The lowest π level of BeLi⁶⁺ at R = 0.83, by local energies

In atomic units and in the 3D continuum, one electron has h = −∇²/2 − 4/r₁ − 3/r₂, with the two centres fixed 0.83 apart. Bound its lowest energy E with angular momentum 1 about the axis.

Final and intermediate bounds are rounded outwards (lower ones down, upper ones up), with their coefficients and those of P rounded in the safe direction. Gaps come from the printed bounds.

1. The united atom. Giving the centres 4/7 and 3/7 of the kinetic energy makes h an average of two atoms of charge 7, whose lowest level here has n = 2: E ≥ −7²/8 = −6.125.

2. Separation. Put ξ = (r₁ + r₂)/0.83, η = (r₂ − r₁)/0.83, x = (1 − η)/2 and ψ = ρe^(iφ)·(ξ + c)^σ·e^(βη − pξ)P(x), with σ = 5.81/(2p) − 2. Then hψ/ψ + 2p²/0.83² = (GP/P − f)/(2r₁r₂), where y = 1/(ξ + c),
f = σ[2pc + σ + 3 − 2(p(c² − 1) + c(σ + 1))y + (σ − 1)(c² − 1)y²] and GP = x(1 − x)(4(p² − β²)P + 4βP′ − P″) + (1 − 2x)((4β − 0.83)P − 2P′).
By Barta's inequality, P > 0 and GP ≥ P·max f prove that h, at angular momentum 1, is at least −2p²/R², with R the distance between the centres. P comes from the power series, and a polynomial is nonnegative on [0, 1] if its coefficients' running sums are. Here ρ and φ are cylindrical coordinates.
At p = 1.32, σ = 5.81/2.64 − 2 ≈ 0.20076, and c = 0.7 gives f ≤ 1.014 − 0.067y + 0.082y² ≤ 1.014 for 0 < y ≤ 1/1.7.
With β = 0.3, P = 1 − 0.33x + 0.73x² has GP − 1.014P = 0.016 − 0.01388x + 0.431312x² + 4.713976x³ − 4.825008x⁴, with running sums 0.016, 0.00212, 0.433432, 5.147408, 0.3224.
So E ≥ −2·1.32²/0.83² ≥ −5.05850.
At p = 1.291, σ = 5.81/2.582 − 2 ≈ 0.25019, and c = 0.67 gives f ≤ 1.2460 − 0.0631y + 0.1034y² ≤ 1.246 for 0 < y ≤ 1/1.67.
With β = 0.3, P = 1 − 0.44x + 0.61x² − 0.1x³ + 0.13x⁴ has GP − 1.246P = 0.004 + 0.004164x + 0.00155744x² + 0.0342602x³ + 0.10634596x⁴ + 0.73034652x⁵ − 0.81987412x⁶, with running sums 0.004, 0.008164, 0.00972144, 0.04398164, 0.1503276, 0.88067412, 0.0608.
So E ≥ −2·1.291²/0.83² ≥ −4.83868.
At p = 1.2882, σ = 5.81/2.5764 − 2 ≈ 0.25508, and c = 0.6676 gives f ≤ 1.26907 − 0.06317y + 0.10533y² ≤ 1.26907 for 0 < y ≤ 1/1.6676.
With β = 0.3, P = 1 − 0.4496x + 0.6007x² − 0.11x³ + 0.1215x⁴ − 0.0036x⁵ + 0.0147x⁶ has GP − 1.26907P = 0.00013 − 0.000061168x + 0.000480193784x² + 0.000311859088x³ − 0.000295732472x⁴ + 0.00044590824x⁵ + 0.125330267304x⁶ − 0.001833583632x⁷ − 0.092284203312x⁸, with running sums 0.00013, 0.000068832, 0.000549025784, 0.000860884872, 0.0005651524, 0.00101106064, 0.126341327944, 0.124507744312, 0.032223541.
So E ≥ −2·1.2882²/0.83² ≥ −4.81771.

3. A trial state. Take ρe^(iφ)·e^(−1.2ξ)Y with Y = 1 + 0.2η + 0.2η². The volume element is (ξ² − η²)dξ dη. So for charges Z₁ and Z₂ and a decay rate w in ξ, ⟨h⟩ = 2⟨w²(ξ² − 1) + (1 − η²)Y′²/Y² − R(Z₁ + Z₂)ξ − R(Z₁ − Z₂)η⟩/(R²⟨ξ² − η²⟩), with separate averages over ξ and η. The prefactor is harmonic, so it only changes the weights. The weight (ξ² − 1)e^(−2.4ξ) on ξ > 1 gives ⟨ξ⟩ = 133/68 and ⟨ξ²⟩ = 869/204. Also
Y² = 1 + 0.4η + 0.44η² + 0.08η³ + 0.04η⁴ and (1 − η²)Y′² = 0.04 + 0.16η + 0.12η² − 0.16η³ − 0.16η⁴.
The weight (1 − η²)Y² has mean 382/525 on |η| < 1, and gives ⟨η⟩ = 76/955, ⟨η²⟩ = 629/2865 and ⟨(1 − η²)Y′²/Y²⟩ = 44/955. So
⟨h⟩ ≈ 2(1.2²·3.259804 + 0.04607330 − 5.81·1.955882 − 0.83·0.07958115)/(0.83²(4.259804 − 0.2195462)), and ⟨h⟩ ≤ −4.80685.

Result: −4.81771 ≤ E ≤ −4.80685. Relative to the trial state's total binding, 4.80685, the gaps are 27.4% (united atom), 5.2% (P of degree 2), 0.66% (P of degree 4) and 0.23% (P of degree 6). Numerical separation gives −4.80899 (uncertified), 0.00872 above the lower bound and 0.00214 below the upper. At p = 1.2882, the best functions of ξ and η would have max f ≈ 1.261471 and min GP/P ≈ 1.273576 (uncertified), where the proof has 1.26907 for both.
With the centres' own energy 12/0.83, the total lies between 9.64012 and 9.65099, at least 11.64012 above the separated limit −2.

Second case. One electron has h = −∇²/2 − 4/r₁ − 3/r₂, with the two centres fixed 1.7 apart.

1. The united atom. As in the last case.

2. Separation. Put ξ = (r₁ + r₂)/1.7, η = (r₂ − r₁)/1.7, x = (1 − η)/2 and ψ = ρe^(iφ)·(ξ + c)^σ·e^(βη − pξ)P(x), with σ = 11.9/(2p) − 2. Then hψ/ψ + 2p²/1.7² = (GP/P − f)/(2r₁r₂), where y = 1/(ξ + c),
f = σ[2pc + σ + 3 − 2(p(c² − 1) + c(σ + 1))y + (σ − 1)(c² − 1)y²] and GP = x(1 − x)(4(p² − β²)P + 4βP′ − P″) + (1 − 2x)((4β − 1.7)P − 2P′).
At p = 2.6, σ = 11.9/5.2 − 2 ≈ 0.28846, and c = 0.8 gives f ≤ 2.15 − 0.05y + 0.08y² ≤ 2.15 for 0 < y ≤ 1/1.8.
With β = 0.6, P = 1 − 0.8x + 3.3x² has GP − 2.15P = 0.15 + 0.44x + 1.015x² + 84.5x³ − 84.48x⁴, with running sums 0.15, 0.59, 1.605, 86.105, 1.625.
So E ≥ −2·2.6²/1.7² = −1352/289 ≥ −4.6783.
At p = 2.41, σ = 11.9/4.82 − 2 ≈ 0.46888, and c = 0.75 gives f ≤ 3.322 − 0.044y + 0.109y² ≤ 3.333 for 0 < y ≤ 1/1.75.
With β = 0.8, P = 1 − 0.92x + 2.12x² − 0.26x³ + 1.81x⁴ has GP − 3.333P = 0.007 + 0.01476x + 0.015032x² + 0.016676x³ + 24.605958x⁴ + 14.193868x⁵ − 37.417044x⁶, with running sums 0.007, 0.02176, 0.036792, 0.053468, 24.659426, 38.853294, 1.43625.
So E ≥ −2·2.41²/1.7² ≥ −4.0195.
At p = 2.342, σ = 11.9/4.684 − 2 ≈ 0.54056, and c = 0.736 gives f ≤ 3.7775 − 0.0654y + 0.1139y² ≤ 3.7777 for 0 < y ≤ 1/1.736.
With β = 1, P = 1 − 0.74x + 1.41x² − 0.13x³ + 0.85x⁴ + 0.36x⁵ + 0.5x⁶ has GP − 3.7777P = 0.0023 + 0.053354x + 0.00509356x² + 0.0967914x³ − 0.12542324x⁴ + 0.13908688x⁵ + 20.61462056x⁶ − 11.78842016x⁷ − 8.969928x⁸, with running sums 0.0023, 0.055654, 0.06074756, 0.15753896, 0.03211572, 0.1712026, 20.78582316, 8.997403, 0.027475.
So E ≥ −2·2.342²/1.7² ≥ −3.7959.

3. A trial state. Take ρe^(iφ)·e^(−2.1ξ)Y with Y = 1 + 0.6η + 0.9η² + 0.4η³. The weight (ξ² − 1)e^(−4.2ξ) on ξ > 1 gives ⟨ξ⟩ = 277/182 and ⟨ξ²⟩ = 4681/1911. Also
Y² = 1 + 1.2η + 2.16η² + 1.88η³ + 1.29η⁴ + 0.72η⁵ + 0.16η⁶ and (1 − η²)Y′² = 0.36 + 2.16η + 4.32η² + 2.16η³ − 3.24η⁴ − 4.32η⁵ − 1.44η⁶.
The weight (1 − η²)Y² has mean 16277/15750 on |η| < 1, and gives ⟨η⟩ = 4572/16277, ⟨η²⟩ ≈ 0.291203 and ⟨(1 − η²)Y′²/Y²⟩ = 9216/16277. So
⟨h⟩ ≈ 2(2.1²·1.4495 + 0.566198 − 11.9·1.52198 − 1.7·0.280887)/(1.7²(2.44950 − 0.291203)), and ⟨h⟩ ≤ −3.7292.

Result: −3.7959 ≤ E ≤ −3.7292. Relative to the trial state's total binding, 3.7292, the gaps are 64.2% (united atom), 25.5% (P of degree 2), 7.8% (P of degree 4) and 1.8% (P of degree 6). Numerical separation gives −3.7307 (uncertified). At p = 2.342, the best functions of ξ and η would have max f ≈ 3.77166 and min GP/P ≈ 3.97399 (uncertified), where the proof has 3.7777 for both.
With the centres' own energy 12/1.7, the total lies between 3.2629 and 3.3297, at least 5.2629 above the separated limit −2.